A bulk donor with Rashba coupling, in a Zeeman field

In effective atomic units, H = ½p² + 0.6(σ_xp_y − σ_yp_x) − ½σ_z − 1/r, with Pauli matrices σ. Enclose E, the lowest level with J_z = L_z + σ_z/2 = −3/2 and even parity in z, in the 3D continuum.

Bounds, including intermediate ones, are rounded outwards (lower ones down, upper ones up). Gaps and percentages come from the printed numbers.

Without the attraction, H₀ has the lowest band ½p² − √((0.6p_y)² + (0.6p_x)² + 0.5²). At its minimum the spin lies along the field, and the energy is E₀ = −0.5.

Absorbing the coupling into a matrix gauge field costs at most (0.36 + 0.36)/2, so the diamagnetic inequality gives E ≥ −0.5 − 0.36 − 0.5 = −1.36. Giving 0.26p² to the attraction puts its lowest level in this sector, n = 2, at −0.125/0.52. Then the band of H₀ − 0.26p² starts at −0.6²/0.96 − 0.48·0.5²/0.72 = −13/24. Together, E ≥ −0.7821. From above, the trial function r e^(−λr) with nℓ, m, spin = 2p, −1, ↓ has ⟨H⟩ = 0.5λ² − 0.5λ + 0.5, and λ = 0.5 gives E ≤ 0.375.

To prove E ≥ ε, show that H − ε has no negative eigenvalue. For a share t of the kinetic energy, write H − ε = [t(p² + λ²)/2 − 1/r] + W. The bracket is diagonal in the Sturmians, which are Coulomb functions with the common exponent λ and ⟨1/r⟩ = 1. Its entries are tλn − 1, with n = radial nodes + ℓ + 1, so only the first few are negative. If W ≥ 0, then W ≥ WP(PWP)⁻¹PW for any projector P (Aronszajn), and with P on a few Sturmians that leaves a finite matrix. For one function φ, with w = ⟨s, Wφ⟩ on each Sturmian s, the determinant changes sign, so that one negative eigenvalue is lifted, if ⟨φ, Wφ⟩ + Σw²/(tλn − 1) < 0. Sturmians left out of a table have w = 0.

Take t = 0.453, λ = 0.8 and ε = −0.664. Then the band of H₀ − 0.2265p² starts at −0.6²/1.094 − 0.547·0.5²/0.72 ≥ −0.51900. That is at least ε + tλ²/2 = −0.51904, so W ≥ 0. For the single Sturmian φ with nℓ, m, spin = 2p, −1, ↓,
  Wφ = [0.8752/r + 0.344 + 0.6(σ_xp_y − σ_yp_x) − ½σ_z]φ.
The table has each operator's element between s and φ at λ = 1. By scaling, w is their sum with the weights 0.344/0.8 = 0.43, 0.6 and −0.5/0.8 = −0.625, plus 0.8752 for s = φ.
s (nℓ, m, spin) | overlap | σ_xp_y − σ_yp_x | σ_z | w | tλn − 1 | w²/(tλn − 1)
2p, −1, ↓ | 2 | 0 | −2 | 2.9852 | −0.2752 | −32.382
3p, −1, ↓ | −1 | 0 | 1 | −1.0550 | 0.0872 | 12.764
3d, −2, ↑ | 0 | −2 | 0 | −1.2000 | 0.0872 | 16.514
The last column and ⟨φ, Wφ⟩ = 2.9852 add up to −0.12 < 0. That lifts the bracket's only negative entry, so E ≥ −0.664.

A mixture φ = Σ c·s does better, at t = 0.42, λ = 0.8 and ε = −0.653. Then the band of H₀ − 0.21p² starts at −0.6²/1.16 − 0.58·0.5²/0.72 ≥ −0.51174. That covers ε + tλ²/2 = −0.5186. With ⟨X⟩ for ⟨s, Xφ⟩ at λ = 0.8,
  w = ⟨s, Wφ⟩ = 0.464·n·c + 0.333⟨1⟩ + 0.6⟨σ_xp_y − σ_yp_x⟩ − 0.5⟨σ_z⟩.
s (nℓ, m, spin) | c | ⟨1⟩ | ⟨σ_xp_y − σ_yp_x⟩ | ⟨σ_z⟩ | w | tλn − 1 | w²/(tλn − 1)
2p, −1, ↓ | 13 | 28.75 | −40.00 | −28.75 | 12.01 | −0.328 | −439.8
3p, −1, ↓ | 3 | −5.000 | 0 | 5.000 | 0.01100 | 0.008 | 0.015
3d, −2, ↑ | 20 | 75.00 | −26.00 | 75.00 | −0.2850 | 0.008 | 10.15
4p, −1, ↓ | 0 | −5.929 | 12.65 | 5.929 | 2.651 | 0.344 | 20.43
4d, −2, ↑ | 0 | −30.619 | −7.3485 | −30.619 | 0.7043 | 0.344 | 1.4
4f, −1, ↓ | 0 | 0 | −15.492 | 0 | −9.295 | 0.344 | 251.2
Here Σ cw = 150.5 and the last column sums to −156.6. Their total is negative, so E ≥ −0.653.

Now P takes all Sturmians with n ≤ N. The upper bound is Rayleigh–Ritz's in the same shells, with its own λ, and both are checked in interval arithmetic.
N | functions | λ | t | lower | upper | gap/binding | seconds, given λ
2 | 1 | 0.75 | 0.49 | −0.67 | 0.4 | 8.2 | 0.009
3 | 3 | 0.75 | 0.453 | −0.648 | −0.620 | 0.21 | 0.01
4 | 6 | 0.75 | 0.424 | −0.6319 | −0.6274 | 0.034 | 0.01
6 | 15 | 0.75 | 0.42 | −0.630529 | −0.630393 | 0.0010 | 0.01
8 | 28 | 0.75 | 0.42 | −0.6304892 | −0.6304860 | 2.5e-5 | 0.01
11 | 55 | 0.75 | 0.42 | −0.630488208 | −0.630488196 | 9.2e-8 | 0.01
The binding energy obeys 0.130488196 ≤ E₀ − E ≤ 0.130488208, and relative gaps use its lower end. The earlier lower bounds fall short of the best upper one by 559% (diamagnetic inequality), 116% (shared kinetic energy), 26% (one-function projection) and 17% (mixture).

Perturbation theory from −1/8 adds 0.5 at first order, and −0.72 (ℓ = 2) at second order. Its total, −0.345, is above the best upper bound by 219% of the binding energy.

Keeping only the lowest angular momenta, at N = 8 and the same λ, with t searched afresh:
max ℓ | its weight in ψ at N = 11 (uncertified) | lower | upper
1 | 0.1020 | −0.66 | 0.4
2 | 0.8671 | −0.647 | −0.6210
3 | 0.0111 | −0.6318 | −0.6275
4 | 0.0190 | −0.63112 | −0.63012
5 | 4.0e-4 | −0.630520 | −0.630402

The best Ritz function's moments (uncertified), with the first trial's in brackets, are ⟨1/r⟩ ≈ 0.243 (0.250), ⟨r⟩ ≈ 4.89 (5.00), ⟨σ_xp_y − σ_yp_x⟩ ≈ −0.409 (0) and ⟨σ_z⟩ ≈ 0.773 (−1.00).

Other levels, bounded the same way:
sector | level | lower | upper | level − E ≥ | ≤
J_z = 1/2, even in z | 1 | −1.14288 | −1.14287 | −0.51240 | −0.51238
J_z = −1/2, even in z | 1 | −0.80307 | −0.80306 | −0.17259 | −0.17257
J_z = 3/2, even in z | 1 | −0.71692 | −0.71691 | −0.08644 | −0.08642

The sector's lowest level of H + gσ_z is concave in g, and its slope is the mean ⟨σ_z⟩. So the chords between lower bounds at ±g and E ≤ −0.630488196 enclose that mean.
g | lower at g | lower at −g | mean ≥ | ≤
0.1 | −0.558719549 | −0.712006354 | 0.717 | 0.816
0.01 | −0.622806539 | −0.638266679 | 0.7681 | 0.7779
0.002 | −0.628944001 | −0.632036286 | 0.7720 | 0.7741